A quantum dot of six unit cubes in two layers

Layer 1:
A B C
D · ·
E · ·

Layer 2:
· · ·
· · ·
F · ·

Layers are stacked along z, with x to the right and y up the page. Bound the lowest eigenvalue λ of the continuum −∇² in the union of A to F, with ψ = 0 on its surface. How is the kinetic energy shared between the directions?

Bounds, including the ranges in percent, are rounded outwards (lower ones down, upper ones up). Gaps and those ranges come from the printed bounds.

Enlarging the dot lowers λ, so the enclosing 3×3×2 box gives λ ≥ π²(1/9 + 1/9 + 1/4) ≥ 4.660. The ball of the same volume 6, with a radius just under 1.1273, lies lower too (Faber–Krahn), so λ ≥ π²/1.1273² ≥ 7.766. Along a wall-to-wall chord of length ℓ, the kinetic energy is at least π²/ℓ² per unit probability. Summed over the axis-parallel chords through a point, 1/ℓ² is 1/9 + 1/9 + 1 = 11/9 in A; 1/9 + 1/4 + 1 = 49/36 in E; 1/9 + 1 + 1 = 19/9 in B, C and D; 1/4 + 1 + 1 = 9/4 in F. So λ ≥ 11π²/9 ≥ 12.06.

A plane section, which costs at least its own lowest level (certified separately), can replace two of the chords. Each cube then pays for its section and for the chord normal to it.

normal | sections and their lower bounds | a cheapest cube | λ ≥
x | ADEF 9.35; B, C 19.73 | A: 9.35 + π²/9 | 10.44
y | ABC 10.96; EF 12.33; D 19.73 | A: 10.96 + π²/9 | 12.05
z | ABCDE 9.18; F 19.73 | E: 9.18 + π²/4 | 11.64

The inscribed 3×1×1 box ABC gives λ ≤ 19π²/9 ≤ 20.84. A better trial state mixes the normalized ground states of three boxes, each extended by zero: u₁ on ABC (3×1×1, level 20.84), u₂ on ADE (1×3×1, level 20.84) and u₃ on EF (1×1×2, level 22.21). Where they overlap, (∫uᵢuⱼ, ∫∇uᵢ·∇uⱼ) is (0.128, 1.55) for u₁u₂; (0.214, 2.89) for u₂u₃. These are rounded to the safe side, and ψ = 7u₁ + 10u₂ + 5u₃ has ∫ψ² ≥ 213.32 and ∫|∇ψ|² ≤ 4166.41, so λ ≤ 19.54.

Hersch's method gives each shared face its own number p, and adds p∫ψ² over that face to the energy on one side and −p∫ψ² on the other, which changes nothing in total. Each cube then separates into intervals with these Robin coefficients at their ends (∞ at walls), and λ is at least the lowest cube's level. The table gives each interval's two coefficients and its ground state, with rounded constants and coordinates measured within the cube, and adds up the exact levels, each rounded down.

cube | x ends: ground state | y | z | level ≥
A | (∞, 1.3): sin(2.12x) | (0.8, ∞): sin(1.96(1−y)) | (∞, ∞): sin(πz) | 4.49 + 3.83 + 9.86 = 18.18
B | (−1.3, 1.5): sinh(1.28(1−x) + 1.3) | (∞, ∞): sin(πy) | (∞, ∞): sin(πz) | −1.66 + 9.86 + 9.86 = 18.06
C | (−1.5, ∞): sinh(1.29(1−x)) | (∞, ∞): sin(πy) | (∞, ∞): sin(πz) | −1.66 + 9.86 + 9.86 = 18.06
D | (∞, ∞): sin(πx) | (−0.6, −0.8): cosh(1.26y − 0.52) | (∞, ∞): sin(πz) | 9.86 − 1.60 + 9.86 = 18.12
E | (∞, ∞): sin(πx) | (∞, 0.6): sin(1.88y) | (∞, 1.5): sin(2.17z) | 9.86 + 3.53 + 4.72 = 18.11
F | (∞, ∞): sin(πx) | (∞, ∞): sin(πy) | (−1.5, ∞): sinh(1.29(1−z)) | 9.86 + 9.86 − 1.66 = 18.06

Hence λ ≥ 18.06, set by B, C and F, which beats the planes' 12.05. Subdividing tightens this. Each row below uses the optimal p on its grid for the lower bound, and Rayleigh–Ritz with piecewise triquadratic functions for the upper one. Graded parts grow as 1:3:5 from both ends.

parts per side | numbers p | functions | lower | upper | gap/upper | time
1 | 5 | 11 | 18.14 | 19.23 | 5.7% | 7 ms
2 equal | 92 | 207 | 18.35 | 19.02 | 3.5% | 20 ms
4 equal | 944 | 2303 | 18.60 | 18.88 | 1.5% | 0.1 s
4 graded | 944 | 2303 | 18.66 | 18.87 | 1.1% | 0.1 s
6 graded | 3420 | 8591 | 18.747 | 18.845 | 0.52% | 0.6 s

Let T be the ground state's kinetic energy along one axis. Multiplying that term by t is the same as dividing lengths along the axis by √t, and the new level is at most 18.845 + (t − 1)T.

axis | t | lower | upper | hence
x | 0.64 | 15.49 | 15.68 | T ≤ 9.32
x | 1.44 | 20.29 | 20.46 | T ≥ 3.28
y | 0.64 | 16.69 | 16.80 | T ≤ 5.99
y | 1.44 | 19.81 | 20.02 | T ≥ 2.19
z | 0.64 | 15.34 | 15.53 | T ≤ 9.74
z | 1.44 | 21.08 | 21.31 | T ≥ 5.07

With 18.747 ≤ λ ≤ 18.845, T is 17% to 50% of λ along x (the best trial state has 36.7%), 11% to 32% of λ along y (the best trial state has 19.3%) and 26% to 52% of λ along z (the best trial state has 44.0%).